Energy bounds for the spin-1 Heisenberg–Ising chain with bonds from the substitution A → ABBB, B → AA

An infinite chain has spins Sₙ of length 1 (ħ = 1). A bond of type A adds Sₙ·Sₙ₊₁ to H, and one of type B adds 0.5 SᶻₙSᶻₙ₊₁. Each site adds 0.5 (Sᶻₙ)². The letters are those of the infinite word that A → ABBB, B → AA generates. Bound the ground-state energy per site, e.

Bounds are rounded outwards (lower ones down, upper ones up). Gaps come from the printed bounds.

The word begins ABBBAAAAAAABBBABBBABBBAB. The letter counts transform by [[1, 2], [3, 0]], with leading eigenvalue 3, so A and B have frequencies 1/2 and 1/2. Counting longer words in the substituted ones gives theirs likewise. Share each term equally among the windows of three spins that hold it. H is the sum of the windows' operators, so e is at least the mean of their lowest levels.

bonds | frequency | operator | lowest level
AA | 1/3 | 0.5 S₁·S₂ + 0.5 S₂·S₃ + (1/6) (Sᶻ₁)² + (1/6) (Sᶻ₂)² + (1/6) (Sᶻ₃)² | −1.2678
AB | 1/6 | 0.5 S₁·S₂ + 0.25 Sᶻ₂Sᶻ₃ + (1/6) (Sᶻ₁)² + (1/6) (Sᶻ₂)² + (1/6) (Sᶻ₃)² | −(1 + √73)/12 ≈ −0.7953
BA | 1/6 | 0.25 Sᶻ₁Sᶻ₂ + 0.5 S₂·S₃ + (1/6) (Sᶻ₁)² + (1/6) (Sᶻ₂)² + (1/6) (Sᶻ₃)² | −(1 + √73)/12 ≈ −0.7953
BB | 1/3 | 0.25 Sᶻ₁Sᶻ₂ + 0.25 Sᶻ₂Sᶻ₃ + (1/6) (Sᶻ₁)² + (1/6) (Sᶻ₂)² + (1/6) (Sᶻ₃)² | 0

So e ≥ −0.6877.

From above, cut the chain into blocks in symmetrized ground states, so that cut bonds average to zero. For example, open blocks have ground energies −1.414 for A, 0.000 for B, −3.485 for AAA, −2.323 for AAB, −1.414 for ABB, −1.414 for BAB and 0.000 for BBB. Optimized cuts give e ≤ −0.471 for blocks of up to 2 spins, −0.544 for 4, −0.548 for 6, −0.590 for 8 and −0.590 for 10. With up to six, the main blocks are AAAAA (33.3% of the spins), a lone spin (33.3%) and A (33.3%), which as rounded add up to 99.9%. After 6 substitutions A and B become blocks of 862 and 596 spins that tile the chain with the frequencies of A and B. On them, matrix-product states of bond dimension 16 have energies of at most −538.66 and −321.64, so the mean energy over the mean length gives e ≤ −0.590.

In the optimized lower bounds below, each window may pass to the next any operator on their common spins, which can beat the shares printed above. A gap is the distance to −0.590, as a fraction of that bound's depth below the infinite-temperature energy of 1/3.

spins | words | equal shares | gap | optimized | gap | time
3 | 4 | −0.6877 | 11% | −0.649 | 6.4% | 0.3 s
4 | 7 | −0.668 | 8.4% | −0.621 | 3.4% | 1 s
5 | 9 | −0.646 | 6.1% | −0.606 | 1.7% | 14 s

Hence −0.606 ≤ e ≤ −0.590. The lower bound comes from the optimized windows of five spins in this table, by a separate certificate that is not printed.